Energy bounds for the spin-1 Heisenberg–Ising chain with bonds from the substitution A → AB, B → AAA

An infinite chain has spins Sₙ of length 1 (ħ = 1). A bond of type A adds Sₙ·Sₙ₊₁ to H, and one of type B adds 0.5 SᶻₙSᶻₙ₊₁. The letters are those of the infinite word that A → AB, B → AAA generates. Bound the ground-state energy per site, e.

Bounds are rounded outwards (lower ones down, upper ones up). Gaps come from the printed bounds.

The word begins ABAAAABABABABAAAABAAAABA. The letter counts transform by [[1, 3], [1, 0]], with leading eigenvalue (1 + √13)/2, so A and B have frequencies (5 − √13)/2 and (−3 + √13)/2. Counting longer words in the substituted ones gives theirs likewise. Share each term equally among the windows of three spins that hold it. H is the sum of the windows' operators, so e is at least the mean of their lowest levels.

bonds | frequency | operator | lowest level
AA | 4 − √13 | 0.5 S₁·S₂ + 0.5 S₂·S₃ | −1.5
AB | (−3 + √13)/2 | 0.5 S₁·S₂ + 0.25 Sᶻ₂Sᶻ₃ | −1.07427
BA | (−3 + √13)/2 | 0.25 Sᶻ₁Sᶻ₂ + 0.5 S₂·S₃ | −1.07427

So e ≥ −1.2422.

On four spins equal shares give −1.2560. Shares may depend on the word, if they still add up along the chain. These optimized and rounded ones do better:

bonds | frequency | operator | lowest level
AAA | (8 − 2√13)/3 | 0.3 S₁·S₂ + 0.4 S₂·S₃ + 0.3 S₃·S₄ | −1.5170
AAB | (4 − √13)/3 | 0.3 S₁·S₂ + 0.55 S₂·S₃ + 0.15 Sᶻ₃Sᶻ₄ | −1.4052
ABA | (−3 + √13)/2 | 0.15 S₁·S₂ + 0.2 Sᶻ₂Sᶻ₃ + 0.15 S₃·S₄ | −0.6562
BAA | (4 − √13)/3 | 0.15 Sᶻ₁Sᶻ₂ + 0.55 S₂·S₃ + 0.3 S₃·S₄ | −1.4052
BAB | (−17 + 5√13)/6 | 0.15 Sᶻ₁Sᶻ₂ + 0.7 S₂·S₃ + 0.15 Sᶻ₃Sᶻ₄ | −1.4785

So e ≥ −1.2204.

On five spins equal shares give −1.2080. These optimized and rounded ones do better:

bonds | frequency | operator | lowest level
AAAA | (4 − √13)/3 | 0.2 S₁·S₂ + 0.3 S₂·S₃ + 0.3 S₃·S₄ + 0.2 S₄·S₅ | −1.4396
AAAB | (4 − √13)/3 | 0.2 S₁·S₂ + 0.4 S₂·S₃ + 0.5 S₃·S₄ + 0.15 Sᶻ₄Sᶻ₅ | −1.7415
AABA | (4 − √13)/3 | 0.1 S₁·S₂ + 0.2 S₂·S₃ + 0.1 Sᶻ₃Sᶻ₄ + 0.1 S₄·S₅ | −0.6905
ABAA | (4 − √13)/3 | 0.1 S₁·S₂ + 0.1 Sᶻ₂Sᶻ₃ + 0.2 S₃·S₄ + 0.1 S₄·S₅ | −0.6905
ABAB | (−17 + 5√13)/6 | 0.1 S₁·S₂ + 0.2 Sᶻ₂Sᶻ₃ + 0.4 S₃·S₄ + 0.05 Sᶻ₄Sᶻ₅ | −1.0455
BAAA | (4 − √13)/3 | 0.15 Sᶻ₁Sᶻ₂ + 0.5 S₂·S₃ + 0.4 S₃·S₄ + 0.2 S₄·S₅ | −1.7415
BABA | (−17 + 5√13)/6 | 0.05 Sᶻ₁Sᶻ₂ + 0.4 S₂·S₃ + 0.2 Sᶻ₃Sᶻ₄ + 0.1 S₄·S₅ | −1.0455

So e ≥ −1.1870.

From above, cut the chain into blocks in symmetrized ground states, so that cut bonds average to zero. For example, open blocks have ground energies −2.000 for A, −0.500 for B, −4.646 for AAA, −3.398 for AAB, −4.055 for ABA and −2.481 for BAB. Optimized cuts give e ≤ −0.893 for blocks of up to 2 spins, −1.009 for 4, −1.115 for 6, −1.118 for 8 and −1.131 for 10. With up to six, the main blocks are AAAA (66% of the spins) and ABABA (34%). After 8 substitutions A and B become blocks of 725 and 942 spins that tile the chain with the frequencies of A and B. On them, matrix-product states of bond dimension 16 have energies of at most −834.41 and −1079.29, so the mean energy over the mean length gives e ≤ −1.149.

In the optimized lower bounds below, each window may pass to the next any operator on their common spins, which can beat the shares printed above. A gap is the distance to −1.149, as a fraction of |e| ≈ 1.149.

spins | words | equal shares | gap | optimized | gap | time
3 | 3 | −1.2422 | 8.1% | −1.230 | 7.0% | 0.2 s
4 | 5 | −1.2560 | 9.3% | −1.203 | 4.7% | 0.9 s
5 | 7 | −1.2080 | 5.1% | −1.176 | 2.3% | 9 s

Hence −1.176 ≤ e ≤ −1.149. The lower bound comes from the optimized windows of five spins in this table, by a separate certificate that is not printed.